Stretching zero-point energy of dichloro(dimethyl)silane

Consider the 6 bonds to hydrogen of dichloro(dimethyl)silane (SMILES C[Si](C)(Cl)Cl), leaving out all other motion: 1, 2, 3 and 4 are C–H (1.102 Å, a = 1.92 Å⁻¹); 5 and 6 are C–H (1.101 Å, a = 1.92 Å⁻¹). With Δrᵢ a bond's extension and aᵢ its Morse parameter, let xᵢ = aᵢΔrᵢ ∈ ℝ, pᵢ = −i∂/∂xᵢ and yᵢ = 1 − exp(−xᵢ). Wilson's kinetic matrix and B3LYP/def2-SVP force constants, rounded and without couplings under 0.4%, give symmetric matrices g and f. In cm⁻¹, H = p·gp + y·fy, with

p·gp = 66.8(p₁² + p₂² + p₃² + p₄² + p₅² + p₆²) − 3.3(p₁p₂ + p₁p₅ + p₂p₅ + p₃p₄ + p₃p₆ + p₄p₆),
y·fy = 36200(y₁² + y₂² + y₃² + y₄²) + 36600(y₅² + y₆²).

Bound its lowest eigenvalue E. All claims are about this model, not about experiment.

Bounds, including any figure marked "at least", are rounded outwards (lower ones down, upper ones up); within lower bounds, ε and d·η/2 are rounded up, and the bonds' energies down. The percentages below come from the printed numbers.

Uncoupled, each bond would be a Morse oscillator with energy √(gᵢᵢfᵢᵢ) − gᵢᵢ/4, in all 4·1538.343 + 2·1546.911 = 9247.194. Since |2gᵢⱼpᵢpⱼ| ≤ ε(gᵢᵢpᵢ² + gⱼⱼpⱼ²) for ε = |gᵢⱼ|/√(gᵢᵢgⱼⱼ), and likewise for f, paying for the cross terms leaves the shares (0.95, 0.95, 0.95, 0.95, 0.95, 0.95) of the gᵢᵢ and (1, 1, 1, 1, 1, 1) of the fᵢᵢ. So E ≥ 4·1499.8 + 2·1508.15 = 9015.5, and with one quantum in bond 1 the next level is at least 11919.92.

Completing a square with any vector field F(x) gives p·gp ≥ div F − F·g⁻¹F. Take F = N(y − η) for a matrix N with diagonal d, so that div F = Σdᵢ(1 − yᵢ), and put η = f⁻¹d/2. What remains is a quadratic form, and

E ≥ tr N − d·η/2 whenever f − Nᵀg⁻¹N ⪰ 0.

For N = diag(1516, 1516, 1516, 1516, 1524.6, 1524.6) that matrix has the pivots 1750, 1320, 1750, 1320, 9.23, 9.23, and E ≥ 9113.2 − 95.25. The choice N = √(gf) makes the matrix vanish. Its trace is half the sum of the harmonic frequencies 3037.3, 3037.3, 3148.3, 3148.3, 3160.4, 3160.4, which before their rounding is at least 9345.951. It has d = (1554.80, 1554.80, 1554.80, 1554.80, 1563.37, 1563.37) and η = (0.0215, 0.0215, 0.0215, 0.0215, 0.0214, 0.0214), whose unrounded values give d·η/2 ≤ 100.170.

From above, take the product of exp(−bᵢ(1 − mᵢ)xᵢ + bᵢyᵢ), with b = (23.28, 23.28, 23.28, 23.28, 23.41, 23.41) and means ⟨y⟩ = m = (0.0215, 0.0215, 0.0215, 0.0215, 0.0214, 0.0214). Its energy is 4573.66 (kinetic) + 4573.08 (variances) + 100.46 (m·fm). Ritz's method multiplies it by polynomials in y. Each distance below is to the best opposite bound, 9245.793173 or 9245.793175, relative to the anharmonic correction 100.170.

method | bound | distance | time
N diagonal | ≥ 9017.95 | 227% | 30 ms
N on bonds that meet (18 entries) | ≥ 9245.781 | 0.012% | 20 ms
N full (36 entries) | ≥ 9245.781 | 0.012% | 8 ms
degree 0 (1 function) | ≤ 9247.2 | 1.4% | 30 ms
degree 2 (28 functions) | ≤ 9245.814 | 0.021% | 40 ms
degree 4 (210 functions) | ≤ 9245.793207 | 3.4×10⁻⁵% | 70 ms
degree 6 (924 functions) | ≤ 9245.793175 | 2.0×10⁻⁶% | 90 ms

Temple's inequality, with the variance 0.001975 at degree 6 and the next level's bound 11919.92, gives E ≥ 9245.793173. That beats the full N. So 9245.793173 ≤ E ≤ 9245.793175 for dichloro(dimethyl)silane, and the uncoupled value is too high by at least 1.4.

Forcing some entries of N to zero, and maximizing its trace again, shows what the 5 kinds of pair with the largest |NᵢⱼNⱼᵢ| are worth; the loss is the fall in the lower bound. Couplings are relative to the geometric mean of the diagonal, and the correlation of the y's is the Ritz state's.

pairs | bonds | in g | in f | correlation | loss
(1,5) (2,5) (3,6) (4,6) | C–H, C–H | −0.025 | 0 | −0.012 | 110
(1,2) (3,4) | C–H, C–H | −0.025 | 0 | −0.012 | 76
(1,3) (2,4) | C–H, C–H | 0 | 0 | 0.000 | <0.3
(1,4) (2,3) | C–H, C–H | 0 | 0 | 0.000 | <0.3
(1,6) (2,6) (3,5) (4,5) | C–H, C–H | 0 | 0 | 0.000 | <0.3

For other masses, recalculate the full N, and the Ritz value at degree 6 with b and m adapted to the new g. A deuteron on bond 1 makes g₁₁ = 35.99 and 8839.587 ≤ E ≤ 8839.599. A deuteron on bond 5 makes g₅₅ = 35.99 and 8837.307 ≤ E ≤ 8837.319. In this model deuterium therefore prefers bond 5 (C–H), by at least 2.2 cm⁻¹.

Gaps and ratios use the printed bounds unless stated. Intermediate decimals and uncertified values are each rounded from full precision. The final lower bound is from Temple's inequality.